The ground-state spin of Cr₄Mn₄ as a pair of butterflies linked at the bodies

Sites 1, 2, 5, 6 are Cr³⁺ (s = 3/2); sites 3, 4, 7, 8 are Mn²⁺ (s = 5/2). H = Σ J Sᵢ·Sⱼ over 12 bonds (model values, cm⁻¹):
J = 20 on 1–2, 5–6
J = 12 on 1–3, 1–4, 2–3, 2–4, 5–7, 5–8, 6–7, 6–8
J = 8 on 1–5, 2–6
Without diagonalizing, which total spin from 0 to 16 has the least energy E(S)? M is the total Sᶻ.

Bounds are rounded outwards (lower ones down, upper ones up) unless marked “about”. Differences and the percentage come from the printed bounds.

Lieb–Mattis fails on the loop 1–2–3–1, with its 3 antiferromagnetic bonds. A best collinear state turns 3, 4, 5, 6 down and frustrates 1–2, 5–6, for an energy −486 + 2×90 = −306 and |M| = 0.

S(A) sums the spins on the sites A, and a ⊗ b → c gives the sizes of two spins and of their sum. In a coupled state Sᵢ acts as gᵢS(A) (projection theorem), with g = 1 at first. Joining A to B adds the energy K times the product S(A)·S(B), where K = Σ J gᵢgⱼ over the bonds between them:
  Align S(3,4) to 5: g = 1/2.
  Align S(7,8) to 5: g = 1/2.
  S₆ with S(7,8), 3/2 ⊗ 5 → 7/2: product (15.75 − 3.75 − 30)/2 = −9, K = 2×12×(1/2) = 12, energy −108; g scales by (3.75 − 9)/15.75 = −1/3 and 4/3.
  S₁ with S(6,7,8), 3/2 ⊗ 7/2 → 5: product (30 − 3.75 − 15.75)/2 = 5.25, K = 0, energy 0; g scales by (3.75 + 5.25)/30 = 3/10 and 7/10.
  S(1,6,7,8) with S₅, 5 ⊗ 3/2 → 7/2: product (15.75 − 30 − 3.75)/2 = −9, K = 8×(3/10) + 20×(−7/30) + 2×12×(7/15) = 134/15, energy −80.4; g scales by (30 − 9)/15.75 = 4/3 and −1/3.
  S(1,5,6,7,8) with S₂, 7/2 ⊗ 3/2 → 5: product (30 − 15.75 − 3.75)/2 = 5.25, K = 20×(2/5) + 8×(−14/45) = 248/45, energy 434/15; g scales by (15.75 + 5.25)/30 = 7/10 and 3/10.
  S(1,2,5,6,7,8) with S(3,4), 5 ⊗ 5 → 0: product (0 − 30 − 30)/2 = −30, K = 2×12×(7/25)×(1/2) + 2×12×(3/10)×(1/2) = 6.96, energy −208.8.
So min E ≤ −108 − 80.4 + 434/15 − 208.8 = −5524/15, with S = 0. A matrix-product state certifies E(0) ≤ −373.62. Any sector with a lower bound above that is out.

Split H − 41M into solvable pieces, whose minima add up to a lower bound. M′ is a piece's own M:
  8 S₁·S₅ is least at 3/2 ⊗ 3/2 → 0: 8×(−3.75) = −30; likewise S₂·S₆
  2 S₁·S(3,4) − 11M′ is least at 3/2 ⊗ 5 → 9/2: 2×(−4.5) − 11×(9/2) = −58.5; likewise S₂·S(3,4), S₅·S(7,8) and S₆·S(7,8)
  5 S(1,2,3)² − 15M′ is least at spin 1/2: 5×0.75 − 15×(1/2) = −3.75; likewise S(1,2,4)², S(5,6,7)² and S(5,6,8)²
Bonds in several pieces get their full J: 2×10 = 20 on 1–2; 10 + 2 = 12 on 1–3 (and bonds equivalent by symmetry). The pieces' fields total 2×15 + 11 = 41 on 1, 2, 5, 6; 15 + 2×11 = 37 on 3, 4, 7, 8. The field missing on single spins costs at most 4×4×(5/2) = 40. Subtract the squares' s(s+1) terms, 325. The sum is −2×30 − 4×58.5 − 4×3.75 − 40 − 325 = −674, so at M = S, E(S) ≥ −674 + 41S. That reaches −373.62 at S ≈ 7.33, and excludes S ≥ 8.

A moment bound minimizes ⟨H⟩ requiring only ⟨O†O⟩ ≥ 0 for spin polynomials O of a given degree (at degree 3, scalars and vectors on connected sites), and that S² acts as S(S+1) in the moments used. Optimality adds two facts about a sector's lowest state: ⟨[H, Sᵢ·Sⱼ×Sₖ]⟩ = 0, and ⟨[O, [H, O]]⟩ ≥ 0 for O = Σ c Sᵢ·Sⱼ. Certified bounds on E(S) (costs are for S = 0), with a dash where one wasn't run:
S | multiplets | degree 1 (7 moments, <0.1 s) ≥ | degree 2 (67, <0.1 s) ≥ | + optimality (67, <0.1 s) ≥ | + degree 3 (258, 0.6 s) ≥ | trial ≤
0 | 852 | −462.01 | −374.51 | −374.34 | −373.63 | −373.62
1 | 2428 | −459.43 | −372.86 | −372.50 | −371.64 | −371.55
2 | 3652 | −454.29 | −369.26 | – | – | –
3 | 4378 | −446.58 | −363.59 | – | – | –
4 | 4566 | −436.29 | −355.68 | – | – | –
5 | 4280 | −423.43 | −345.18 | – | – | –
6 | 3656 | −408.01 | −330.64 | – | – | –
7 | 2863 | −390.01 | −309.64 | – | – | –
The spins not listed are already excluded.

Degree 1 removes none; degree 2 removes S = 1 to 7. E(0) is enclosed to 0.01 cm⁻¹ (0.0027% of 373.62). So the ground state has S = 0, as the collinear state suggests. The lowest level of another spin lies between −371.64 + 373.62 = 1.98 and −371.55 + 373.63 = 2.08 cm⁻¹ higher. In H − hM, no higher spin crosses before h = 1.98 cm⁻¹, about 2.1 T at g = 2 (0.9337 cm⁻¹ per tesla).

Uncertified, symmetrized ⟨Sᵢ·Sⱼ⟩ at S = 0 in the last relaxation (trial state in brackets), for one bond of each symmetry class: 2.01 (2.01) on 1–2, −4.34 (−4.34) on 1–3, −2.33 (−2.33) on 1–5.